Weighted clusters for the spin-1 bilinear-biquadratic model on the bond-decorated triakis triangular lattice, J = (−1, −1, −1), b = 4

Spins 1 sit on the infinite triakis triangular lattice with an extra site on every bond. Its 2D cell has twelve sites (A, B1, B2, C1 to C3, D1 to D6), and C1(0,−1) is C1 shifted by (0,−1) cells. Each cell's 18 bonds form three symmetry classes:
class 1, J₁ = −1: A–C1, A–C1(0,−1), A–C2, A–C2(1,0), A–C3, A–C3(−1,1) (making a connected net)
class 2, J₂ = −1: A–D1, A–D2, A–D3, A–D4, A–D5, A–D6(−1,0) (making six-arm stars)
class 3, J₃ = −1: B1–D1, B1–D2(0,1), B1–D6, B2–D3, B2–D4(0,−1), B2–D5(−1,0) (making three-arm stars)
H = Σ J [Sᵢ·Sⱼ + b (Sᵢ·Sⱼ)²] counts each bond once, with b = 4 and ħ = 1. Bound the ground-state energy per site, e.

Bounds are rounded outwards (lower ones down, upper ones up), and a tiny safety margin can shift even round values. Unless stated otherwise, gaps and percentages come from the printed numbers.

Let c₁, c₂, c₃ be the means of ⟨S·S⟩ over each class and q₁, q₂, q₃ those of ⟨(S·S)²⟩ over each class. Then e = −0.5 c₁ − 0.5 c₂ − 0.5 c₃ − 2q₁ − 2q₂ − 2q₃. One bond has S·S = −2, −1, 1 at total spin 0, 1, 2, with levels −14, −3, −5. Term by term, e ≥ −(3/2) × 14 = −21.0000.

Any state bounds e from above. These repeat a unit along the given cell vectors, perhaps with commuting or disjoint gates on top, so that interval arithmetic can evaluate them on the infinite lattice.
optimized unit | repeated by | e ≤
twelve unentangled spins | (1,0) (0,1) | −12 + 10⁻⁶
two 10-site and one 4-site cluster | (1,0) (1,−2) | −12.7841
one 9-site and one 3-site cluster joined by three 3-site gates | (1,0) (0,1) | −12.9510

For Anderson's cluster bound, spread one cell's total couplings, −6 for c₁, −6 for c₂, −6 for c₃, −24 for q₁, −24 for q₂ and −24 for q₃, over the matching terms in a cluster, to make an operator W. Averaged over its symmetry copies, ⟨W⟩ = 12e in the ground state, so e ≥ λ/12 for its lowest eigenvalue λ. The weights can be tuned, and other terms added with weights that cancel over equivalent places, since neither changes that average. These are five of 31 clusters tried with tuned weights, each the best trade-off of bound and simplicity in its size range, except IV, picked as a weaker contrast:
I, D1 with its two neighbours and three further sites: D1, B1, A, D3, C1, C2(1,0)
II, D1 with its two neighbours and four further sites: D1, B1, A, C1, C2(1,0), D6, D2(0,1)
III, a class-3 bond with its three neighbours and three further sites: B1, D1, A, D3, D6, D2(0,1), C3, C3(−1,1)
IV, D1 with its two neighbours and five further sites: D1, B1, A, D3, C1, C2(1,0), D2, D6(−1,0)
V, D1 with its two neighbours and seven further sites: D1, B1, A, D3, C1, C2(1,0), D4, D5, D6, D2(0,1)

The table has certified lower bounds on e, with the number of free weights in brackets. The gap is from a row's best bound to the best trial state's energy, relative to 4.9510, that state's depth below the infinite-temperature energy −8.
cluster | sites | bonds by class | equal weights | tuned weights | added pair terms | added four-site terms | gap | seconds
I | 6 | 2+2+1 | −15.9365 | −15.5116 (2) | none free | none free | 52% | 0.1
II | 7 | 2+1+3 | −14.9478 | −14.6803 (2) | −14.6093 (6) | −14.6064 (12) | 33% | 0.3
III | 8 | 2+2+3 | −14.2751 | −14.1884 (4) | −14.1509 (8) | −14.1489 (12) | 24% | 1
IV | 8 | 2+4+1 | −15.8779 | −15.4501 (4) | −15.4199 (8) | −15.4199 (10) | 50% | 0.7
V | 10 | 2+4+3 | −13.9966 | −13.9203 (6) | −13.8533 (14) | not run | 18% | 26
On V, tuned weights close 7.3% of the gap from −13.9966 and added pair terms 6.4%. The 7 sites of II beat the 8 of IV by 0.8135.

Number the sites of V from 1 to 10. Each row's terms share its weight evenly.
for | terms | equal weight | mean in a ground state of that W | tuned weight
c₁ | 3–5, 3–6 | −6 | −0.703 | −6
c₂ | 1–3 | −1.5 | −0.164 | −9.9
c₂ | 3–4 | −1.5 | −0.178 | 1.3
c₂ | 3–7, 3–8 | −3 | −0.178 | 2.6
c₃ | 1–2 | −2 | −0.613 | −4.3
c₃ | 2–9, 2–10 | −4 | −0.781 | −1.7
q₁ | 3–5, 3–6 | −24 | 2.673 | −24
q₂ | 1–3 | −6 | 1.926 | −15.4
q₂ | 3–4 | −6 | 2.123 | −2.9
q₂ | 3–7, 3–8 | −12 | 2.123 | −5.7
q₃ | 1–2 | −8 | 2.513 | −11.4
q₃ | 2–9, 2–10 | −16 | 2.721 | −12.6
Equal weights let q₃ be 2.513 on 1–2 but 2.721 on the equivalent 2–9. Tuning gives these two terms the weights −11 and −6.3, and both means become 2.634 in a mixture of the tuned W's lowest states. For total Sᶻ = 0, 1, 2, 3, 4, W's lowest levels are −167.0434, −167.0153, −167.0153, −166.3390, −166.3390, and no other sector goes below the least of them. With these rounded weights, interval Cholesky factorization proves W ≥ −167.0435, so e ≥ −13.9203.

That optimum still tells apart operators that the lattice makes equivalent. Added terms equalize the sets (a) and (b) in turn, each the best of up to four tried, using four of the eight further free weights.
set | added terms | mean just before its turn | weight
(a) | (S·S)² on 1–5, 1–6 | 2.191 | 11.3
(a) | (S·S)² on 5–7, 6–8 | 2.103 | 4.3
(a) | (S·S)² on 5–10, 6–9 | 2.048 | −15.6
(b) | S·S on 1–5, 1–6 | −0.226 | 10.4
(b) | S·S on 5–7, 6–8 | −0.176 | 4.5
(b) | S·S on 5–10, 6–9 | −0.278 | −14.9
The twelve earlier weights are now −6, −8.3, 1, 1.3, −2.6, −3.4, −24, −14, −2.6, −7.4, −8.1, −15.9. With this rounding, W ≥ −166.3175, so e ≥ −13.8598, a gain of 0.0605. With unrounded weights, the two steps bring 11% and 89% of the gain. The table's −13.8533 comes from a separate certificate, with all 14 free weights tuned to seven decimals.

The best lower bound is the table's entry for V with added pair terms, whose certificate isn't printed. So −13.8533 ≤ e ≤ −12.9510, which is 0.9510 to 1.8533 below the unentangled state's −12.
uncertified mean | optimum of cluster V | best trial state | difference × coefficient in e
c₁ | −0.7486 | −0.1682 | −0.2902
c₂ | −0.1326 | −0.1520 | 0.0097
c₃ | −0.7362 | −0.7510 | 0.0074
q₁ | 2.7052 | 2.1095 | 1.1914
q₂ | 1.9931 | 2.0205 | −0.0548
q₃ | 2.6326 | 2.6134 | 0.0384
The last column adds up to 0.9019, which differs from cluster V's gap of 0.9023 owing to rounding.

Retuning cluster III, without added terms, at other values of b gives these bounds, beside some of its uncertified means:
b | e ≥ | q₁ | q₂ | q₃
1 | −3.0001 | 1.79 | 1.79 | 1.79
2 | −6.6547 | 2.55 | 2.35 | 2.58
3 | −10.4125 | 2.57 | 2.36 | 2.61
5 | −17.9709 | 2.58 | 2.36 | 2.62
6 | −21.7564 | 2.58 | 2.37 | 2.63
8 | −29.3318 | 2.58 | 2.37 | 2.63
Used as a trial state at another b, the original ground state has energy e + (−0.5 q₁ − 0.5 q₂ − 0.5 q₃)(b − 4), which can't be below that row's bound. Since e ≤ −12.9510, b = 8 gives 0.5 q₁ + 0.5 q₂ + 0.5 q₃ ≤ (−29.3318 + 12.9510)/(−4) ≤ 4.096 and b = 1 gives 0.5 q₁ + 0.5 q₂ + 0.5 q₃ ≥ (−3.0001 + 12.9510)/3 ≥ 3.316.